Band minimum with Rashba spin–orbit coupling, in a rectangular lattice with plane group pm

A spin-½ particle in the infinite plane has H = p² + 0.3 p₁σy − 0.3 p₂σx + V, where p₁ and p₂ are the components of −i∇ along ∇x and across it (on the side of ∇y), and

V = 0.6 C₁ − 0.5 C₂ + 0.4 C₃
C₁ = cos x
C₂ = sin y
C₃ = cos x cos y

The coordinates are the phases bᵢ·r of the cell's reciprocal basis, so ∇² = ∂x² + 1.5∂y², with energies in units of ħ²b₁²/2m. Reciprocal vectors G = (h, j) have integer entries, and |G|² = h² + 1.5j². Bound its least energy E₁ over all Bloch vectors.

Bounds are rounded outwards (lower ones down, upper ones up), and squared distances are rounded up. Percentages come from the printed numbers.

Term by term V ≥ −(0.6×1 + 0.5×1 + 0.4×1) = −1.5, and subdividing the cell proves V ≥ v = −1.25. First bound E₀, the least energy of p² + V, whose eigenfunction is positive and so fully symmetric.

function | t = p² | mean square
f₁ = 1 | 0 | 1
f₂ = cos x | 1 | 1/2
f₃ = cos y | 1.5 | 1/2
f₄ = sin y | 1.5 | 1/2
f₅ = cos x cos y | 2.5 | 1/4
f₆ = cos x sin y | 2.5 | 1/4
f₇ = cos 2x | 4 | 1/2
f₈ = cos 2x cos y | 5.5 | 1/4

C₁f₁ = f₂
C₂f₁ = f₄
C₃f₁ = f₅
Vf₁ = 0.6 f₂ − 0.5 f₄ + 0.4 f₅
C₁f₂ = (1/2) f₁ + (1/2) f₇
C₂f₂ = f₆
C₃f₂ = (1/2) f₃ + (1/2) f₈
Vf₂ = 0.3 f₁ + 0.2 f₃ − 0.5 f₆ + 0.3 f₇ + 0.2 f₈

Orthogonal to f₁ and f₂, p² + V ≥ t + v ≥ 1.5 − 1.25 = 0.25. So E = −0.375 is a lower bound if the Schur complement of p² + V − E on f₁ and f₂ is nonnegative. Each other function lowers that by at most the product of its couplings over t + v − E, which leaves [[a, b], [b, c]], with
a = 0.375 − 0.125/0.625 − 0.04/1.625 ≥ 0.1503
c = 0.6875 − 0.02/0.625 − 0.0625/1.625 − 0.045/3.125 − 0.01/4.625 ≥ 0.6004
b = 0.3
As a > 0 and ac ≥ b², E₀ ≥ −0.375. From above, f₁ + u f₂ has energy (0.6 u + 0.5 u²)/(1 + 0.5 u²), and u = −0.52 gives E₀ ≤ −0.155. More functions give −0.25738 ≤ E₀ ≤ −0.25737.

Without V the least energy is min [p² − 0.3 |p|] = −0.0225, so E₁ ≥ −1.2725. Multiplying the minimizing spinor plane wave by that eigenfunction gives E₁ ≤ E₀ − 0.0225 ≤ −0.2798. Completing squares, H = (p₁ + 0.15σy)² + (p₂ − 0.15σx)² − 0.045 + V. A gauge field, even a matrix one, can't bring the kinetic energy below that of the spinor's modulus, so this diamagnetic inequality gives E₁ ≥ E₀ − 0.045 ≥ −0.3024. Or give a share s of p² to the spin terms and the rest to V, and add the two parts' least energies. These rows include the best of s = 0.1, 0.2, …, 0.9:

s | spin part ≥ | lattice part ≥ | E₁ ≥
0.1 | −0.2250 | −0.2814 | −0.5064
0.3 | −0.0750 | −0.3438 | −0.4188
0.5 | −0.0450 | −0.4362 | −0.4812

V's symmetries, with the spin turned to match, and time reversal leave 1/4 of the zone, a quadrilateral with corners Γ = (0, 0), X = (1/2, 0), Y = (0, 1/2) and S = (1/2, 1/2). Keep 82 spinor waves, and use H ≥ p² − 0.3 |p| − 1.25 on the rest, with |p| ≥ |G| − max |k|, in a Schur complement at energy 0.7, to get a lower matrix. Cut the domain into cells, and let μ be the lower matrix's least eigenvalue at k, which is at most the lowest band there. For any point c, μ − |k − c|² is concave in k, so its least value at the corners bounds the whole cell. With rounded entries, eight triangles give E₁ ≥ −0.2970:

corners | μ there | c | squared distance to c | least difference
Γ, (0, 1/4), (1/8, 1/8) | −0.2732, −0.2706, −0.2879 | (0.03, 0.12) | 0.0225, 0.0263, 0.0091 | −0.2970
Γ, (1/4, 0), (1/8, 1/8) | −0.2732, −0.2793, −0.2879 | (0.14, 0.05) | 0.0234, 0.0159, 0.0087 | −0.2966
(0, 1/4), Y, (1/4, 1/4) | −0.2706, −0.1511, −0.2541 | (0.09, 0.25) | 0.0081, 0.1019, 0.0256 | −0.2797
(1/8, 1/8), (0, 1/4), (1/4, 1/4) | −0.2879, −0.2706, −0.2541 | (0.09, 0.16) | 0.0031, 0.0203, 0.0378 | −0.2919
(1/8, 1/8), (1/4, 0), (1/4, 1/4) | −0.2879, −0.2793, −0.2541 | (0.2, 0.09) | 0.0075, 0.0147, 0.0409 | −0.2954
(1/4, 0), X, (1/4, 1/4) | −0.2793, −0.2343, −0.2541 | (0.29, 0.09) | 0.0138, 0.0563, 0.0400 | −0.2941
(1/4, 1/4), Y, S | −0.2541, −0.1511, −0.1095 | (0.21, 0.29) | 0.0040, 0.1103, 0.1503 | −0.2614
(1/4, 1/4), X, S | −0.2541, −0.2343, −0.1095 | (0.4, 0.17) | 0.0321, 0.0534, 0.1734 | −0.2877

Ritz's value at about (0, 0.121), found by the bisection below, gives E₁ ≤ −0.289988. The slack is the distance to the best upper bound, as a share of E₀ − E₁ ≈ 0.0326. Now bisect the worst cell repeatedly, each half keeping its parent's bound if that is better. Here the corner values and distances aren't rounded.

method | E₁ ≥ | slack | time
diamagnetic | −0.3024 | 38% | –
sharing, s = 0.3 | −0.4188 | 395% | –
two triangles | −0.3595 | 213% | 14 ms
eight triangles | −0.2964 | 20% | 82 ms
30 triangles | −0.29032 | 1.0% | 0.3 s
120 triangles | −0.289989 | 0.0031% | 1.3 s

So −0.289989 ≤ E₁ ≤ −0.289988. At Γ the band is at least −0.2732, so the minimum isn't there. The spin terms gain between 1.44 and 1.45 times what they do without V. At other couplings:

spin–orbit terms times | E₀ − E₁ | without V | a near-best k
0.5 | [0.0081, 0.0082] | 0.0056 | (0, 0.06)
1 | [0.0326, 0.0327] | 0.0225 | (0, 0.12)
1.5 | [0.0728, 0.0729] | 0.0506 | (0.04, 0.18)